Testing a local energy checked on a grid for a linear rotor in an axial field

(a) A linear rotor has H = L² + V with V = 6 cos θ + 4 cos²θ, in units of its rotational constant. E₀ is its lowest energy with L_z = 2. Writing ψ = f(θ) sin²θ e^(2iϕ) turns H into −∇² + V on f, where ∇²f = f″ + 5f′ cot θ, with weight sin⁵θ, and V gains the constant 6. With c = cos θ ∈ [−1, 1] and the constant 6 included, V = 4c² + 6c + 6. Let C be the least value of Hξ/ξ at c = −1, 0 and 1, where ξ > 0 stands for f and has −ξ′/ξ = −(1/2) sin θ. Prove or refute the claim E₀ ≥ C.
(b) As in (a), with V = 10 cos θ + 4 cos²θ (which becomes 4c² + 10c + 6) and −ξ′/ξ = c sin θ.
(c) As in (a), with V = 16 cos θ + 4 cos²θ (which becomes 4c² + 16c + 6) and −ξ′/ξ = (5c/4 − 1/2) sin θ.

Bounds are rounded outwards (lower ones down, upper ones up). Gaps and percentages come from the rounded numbers as printed.

(a) The local energy is 4c² + 6c + 6 + (−3c) − (1/4 − c²/4) = 17c²/4 + 3c + 23/4, with the values
  c = −1: 17/4 − 3 + 23/4 = 7
  c = 0: 23/4
  c = 1: 17/4 + 3 + 23/4 = 13
so C = 23/4 = 5.75. But at c = −1/2 it is 17/16 − 3/2 + 23/4 = 85/16, which is lower, so Barta's inequality with ξ does not give C.

For real W(θ), integrating ‖f′ + Wf‖² by parts gives H = A†A + U, with A = d/dθ + W and U = V + div W − W², where div W = W′ + 5W cot θ. As A†A ≥ 0, E₀ ≥ inf U, and a number lies under U if the difference can be written with no negative term. With W = (bc + a) sin θ, U = b²c⁴ + 2abc³ + (a² − b² + 7b + 4)c² + (−2ab + 6a + 6)c − a² − b + 6, and inf U is largest near a = −0.836 and b = −0.531. For W = (−13c/25 − 21/25) sin θ,
  div W = −91c²/25 − 126c/25 + 13/25 and W² = −169c⁴/625 − 546c³/625 − 272c²/625 + 546c/625 + 441/625
  U = 169c⁴/625 + 546c³/625 + 497c²/625 + 54c/625 + 3634/625
  U − 29/5 = (81/625)(c + 1/3)² + c²(c + 1)(169c/625 + 377/625) + 39c²/625 ≥ 0
so E₀ ≥ 29/5 = 5.8. That exceeds C, so the claim is true here.

Upper bound. The mean energy of any trial state is at least E₀. Take f = 1 − 4c/5, so that f′ = (4/5) sin θ. Averaging over the normalized measure, ⟨cⁿ⁺²⟩/⟨cⁿ⟩ = (n + 1)/(n + 7) and odd moments vanish, so ⟨c²⟩ = 1/7 and ⟨c⁴⟩ = 1/21. Then
  norm = ⟨16c²/25 − 8c/5 + 1⟩ = 16/175 + 1 = 191/175
  kinetic = ⟨−16c²/25 + 16/25⟩ = −16/175 + 16/25 = 96/175
  potential = ⟨64c⁴/25 − 64c³/25 − 44c²/25 − 18c/5 + 6⟩ = 64/525 − 44/175 + 6 = 3082/525
and E₀ ≤ (96/175 + 3082/525)/(191/175) = 3370/573 < 5.8814.

So 5.8000 ≤ E₀ ≤ 5.8814, a gap of 1.0% of the height above the bottom of the well (8.13). Numerically (uncertified) E₀ ≈ 5.87835. On the same scale the lower bound misses it by 0.96%, and the upper by 0.038%. C = 5.75 lies below the numerical E₀ by 1.6% of that scale.

(b) The local energy is 4c² + 10c + 6 + (7c² − 1) − (c² − c⁴) = c⁴ + 10c² + 10c + 5, with the values
  c = −1: 1 + 10 − 10 + 5 = 6
  c = 0: 5
  c = 1: 1 + 10 + 10 + 5 = 26
so C = 5. But at c = −1/2 it is 1/16 + 5/2 − 5 + 5 = 41/16, which is lower, so Barta's inequality with ξ does not give C.

Take f = 1 − c, so that f′ = sin θ. Averaging over the normalized measure, ⟨cⁿ⁺²⟩/⟨cⁿ⟩ = (n + 1)/(n + 7) and odd moments vanish, so ⟨c²⟩ = 1/7 and ⟨c⁴⟩ = 1/21. Then
  norm = ⟨c² − 2c + 1⟩ = 1/7 + 1 = 8/7
  kinetic = ⟨−c² + 1⟩ = −1/7 + 1 = 6/7
  potential = ⟨4c⁴ + 2c³ − 10c² − 2c + 6⟩ = 4/21 − 10/7 + 6 = 100/21
and E₀ ≤ (6/7 + 100/21)/(8/7) = 59/12 < 4.917. That is less than C, so the claim is false.

A valid lower bound. With W = (bc + a) sin θ, U = b²c⁴ + 2abc³ + (a² − b² + 7b + 4)c² + (−2ab + 6a + 10)c − a² − b + 6, and inf U is largest near a = −1.34 and b = −0.555. For W = (−11c/20 − 67/50) sin θ,
  div W = −77c²/20 − 201c/25 + 11/20 and W² = −121c⁴/400 − 737c³/500 − 14931c²/10000 + 737c/500 + 4489/2500
  U = 121c⁴/400 + 737c³/500 + 16431c²/10000 + 243c/500 + 5943/1250
  U − 471/100 = (c + 1/5)²[(c + 1)(121c/400 + 2101/2000) + 1471/40000] + (101/40000)(c − 3/5)² ≥ 0
so E₀ ≥ 471/100 = 4.71.

So 4.710 ≤ E₀ ≤ 4.917, a gap of 1.9% of the height above the bottom of the well (10.8). Numerically (uncertified) E₀ ≈ 4.7887. On the same scale the lower bound misses it by 0.73%, and the upper by 1.2%. C = 5 lies above the numerical E₀ by 2.0% of that scale.

(c) The local energy is 4c² + 16c + 6 + (35c²/4 − 3c − 5/4) − (−25c⁴/16 + 5c³/4 + 21c²/16 − 5c/4 + 1/4) = 25c⁴/16 − 5c³/4 + 183c²/16 + 57c/4 + 9/2, with the values
  c = −1: 25/16 + 5/4 + 183/16 − 57/4 + 9/2 = 9/2
  c = 0: 9/2
  c = 1: 25/16 − 5/4 + 183/16 + 57/4 + 9/2 = 61/2
so C = 9/2 = 4.5. But at c = −1/2 it is 25/256 + 5/32 + 183/64 − 57/8 + 9/2 = 125/256, which is lower, so Barta's inequality with ξ does not give C.

Take f = 1 − 2c, so that f′ = 2 sin θ. Averaging over the normalized measure, ⟨cⁿ⁺²⟩/⟨cⁿ⟩ = (n + 1)/(n + 7) and odd moments vanish, so ⟨c²⟩ = 1/7 and ⟨c⁴⟩ = 1/21. Then
  norm = ⟨4c² − 4c + 1⟩ = 4/7 + 1 = 11/7
  kinetic = ⟨−4c² + 4⟩ = −4/7 + 4 = 24/7
  potential = ⟨16c⁴ + 48c³ − 36c² − 8c + 6⟩ = 16/21 − 36/7 + 6 = 34/21
and E₀ ≤ (24/7 + 34/21)/(11/7) = 106/33 < 3.22. That is less than C, so the claim is false.

A valid lower bound. With W = (bc + a) sin θ, U = b²c⁴ + 2abc³ + (a² − b² + 7b + 4)c² + (−2ab + 6a + 16)c − a² − b + 6, and inf U is largest near a = −2.01 and b = −0.618. For W = (−3c/5 − 2) sin θ,
  div W = −21c²/5 − 12c + 3/5 and W² = −9c⁴/25 − 12c³/5 − 91c²/25 + 12c/5 + 4
  U = 9c⁴/25 + 12c³/5 + 86c²/25 + 8c/5 + 13/5
  U − 59/25 = 9c⁴/25 + 12c³/5 + 86c²/25 + 8c/5 + 6/25 = (c + 1/3)²(c + 1)(9c/25 + 9/5) + (4/25)(c + 1/2)² ≥ 0
so E₀ ≥ 59/25 = 2.36.

So 2.36 ≤ E₀ ≤ 3.22, a gap of 5.9% of the height above the bottom of the well (14.5). Numerically (uncertified) E₀ ≈ 2.457. On the same scale the lower bound misses it by 0.67%, and the upper by 5.3%. C = 4.5 lies above the numerical E₀ by 14% of that scale.